A three-state model of the number of promoted electrons in vinylborane, bounded by hand

Vinylborane, C₂H₅B, is the planar all-trans zigzag CH₂–CH–BH₂, numbered 1 to 3 in that order. Its chain bonds lie in the yz plane at ±30° to +y, with the even atoms towards +z, and all its angles are 120°. It has C1–C2 = 1.35, C2–B3 = 1.55, C–H = 1.09 and B–H = 1.19 Å. Take the Coulomb Hamiltonian Ĥ of 2 π electrons (20 more are frozen) in 3 orbitals: π₁² of Hartree–Fock (RHF) in cc-pVDZ, and the 2 virtual π combinations closest to the STO-3G space. A is the number of promoted electrons, the total occupation of the orbitals that RHF leaves empty.

Keep only the RHF determinant Φ and the normalized parts π₁² → π₂² of ĤΦ and π₁² → π₃² of ĤΦ. In that order, rounding defines a finite model. With rows separated by semicolons, the energy above Φ's, in 0.01 Eh, is
H = [0, 7, 8; 7, 73, 13; 8, 13, 95],
and A = 0.1B, with
B = [0, 0, 0; 0, 20, 0; 0, 0, 20].
Enclose ⟨B⟩ in the lowest eigenvector ψ of H, whose eigenvalue is E₀. Bounds are rounded outwards.

The bounds on s² and 2sΔ, and the second proof's energy U, are rounded up before they are used. Widths and the percentage come from the printed numbers.

Without its first row and column, H has Gershgorin discs that start at 73 − 13 = 60 and 95 − 13 = 82. By interlacing, its second eigenvalue is at least β = 60. The discs of B give 0 ≤ B ≤ 20. A trial vector with mean energy U and variance σ² is within an angle of ψ whose sine s obeys s² ≤ σ²/(σ² + (β − U)²). If B has mean b and variance Δ² in it, splitting ψ along and across it gives b − 2sΔ − s²(b − 0) ≤ ⟨B⟩ ≤ b + 2sΔ + s²(20 − b).

Φ itself has U = b = 0, σ² = 7² + 8² = 113 and Δ² = 0. So s² ≤ 113/(113 + 60²) ≈ 0.0305, 2sΔ ≤ 0, and ⟨B⟩ lies in [0.00, 0.61].

First-order perturbation theory gives (1, −7/73, −8/95), and 20 times that rounds to v = (20, −2, −2). Then v·v = 408, Hv = (−30, −32, −56) and Bv = (0, −40, −40), so U = −424/408 ≈ −1.0392, σ² = 5060/408 − U² ≈ 11.322, b = 160/408 ≈ 0.392 and Δ² = 3200/408 − b² ≈ 7.689. So s² ≤ 11.322/(11.322 + 61.039²) ≈ 0.00303, 2sΔ ≤ 0.306, and ⟨B⟩ lies in [0.08, 0.76].

Correcting each entry but the first by its residual over H_ii − U gives (20, −2 + 34.1/74, −2 + 58.1/96), and 5 times that rounds to v = (100, −8, −7). Then v·v = 10113, Hv = (−112, 25, 31) and Bv = (0, −160, −140), so U = −11617/10113 ≈ −1.1487195, σ² = 14130/10113 − U² ≈ 0.077655, b = 2260/10113 ≈ 0.223 and Δ² = 45200/10113 − b² ≈ 4.420. So s² ≤ 0.077655/(0.077655 + 61.149²) ≈ 2.08×10⁻⁵, 2sΔ ≤ 0.0192, and ⟨B⟩ lies in [0.204, 0.244].

Correcting each entry but the first by its residual over H_ii − U gives (100, −8 − 15.8/74.1, −7 − 23/96.1), and 5 times that rounds to v = (500, −41, −36). Then v·v = 252977, Hv = (−575, 39, 47) and Bv = (0, −820, −720), so U = −290791/252977 ≈ −1.149476039, σ² = 334355/252977 − U² ≈ 0.00038625, b = 59540/252977 ≈ 0.235 and Δ² = 1190800/252977 − b² ≈ 4.652. So s² ≤ 0.00038625/(0.00038625 + 61.149²) ≈ 1.04×10⁻⁷, 2sΔ ≤ 0.00140, and ⟨B⟩ lies in [0.2339, 0.2368].

A second proof needs no gap. If H + λB − L is positive, its mean in ψ gives λ⟨B⟩ ≥ L − E₀ ≥ L − U, with U = −1.14947 from the last v. Each L is just under the lowest eigenvalue of H + λB, found numerically, at the best of 12 round λ of each sign. For λ = 0.01 and L = −1.14714 that matrix is [1.14714, 7, 8; 7, 74.34714, 13; 8, 13, 96.34714]. Eliminating from the last row up, exactly but shown rounded, leaves [0.482875, 5.92057; 5.92057, 72.593066], and finally 0.482875 − 5.92057²/72.593066 ≈ 3×10⁻⁶. All pivots are positive, so ⟨B⟩ ≥ (−1.14714 + 1.14947)/0.01 = 0.233.

For λ = −0.01 and L = −1.15184 that matrix is [1.15184, 7, 8; 7, 73.95184, 13; 8, 13, 95.95184]. Eliminating from the last row up, exactly but shown rounded, leaves [0.484839, 5.916123; 5.916123, 72.19054], and finally 0.484839 − 5.916123²/72.19054 ≈ 4×10⁻⁶. All pivots are positive, so ⟨B⟩ ≤ (−1.15184 + 1.14947)/(−0.01) = 0.237.

The first proof's best interval is 1.4 times narrower than the second's. Together they put ⟨B⟩ in [0.2339, 0.2368], and this model's ⟨A⟩ in [0.02339, 0.02368]. Diagonalization (uncertified) gives E₀ = −1.14948, a second eigenvalue of 67.1 against β = 60, and ⟨B⟩ = 0.235, of whose size the width is 1.2%. With all ¹A′ states of these orbitals, ⟨A⟩ would be 0.07; the bounds cover neither the truncation nor the rounding.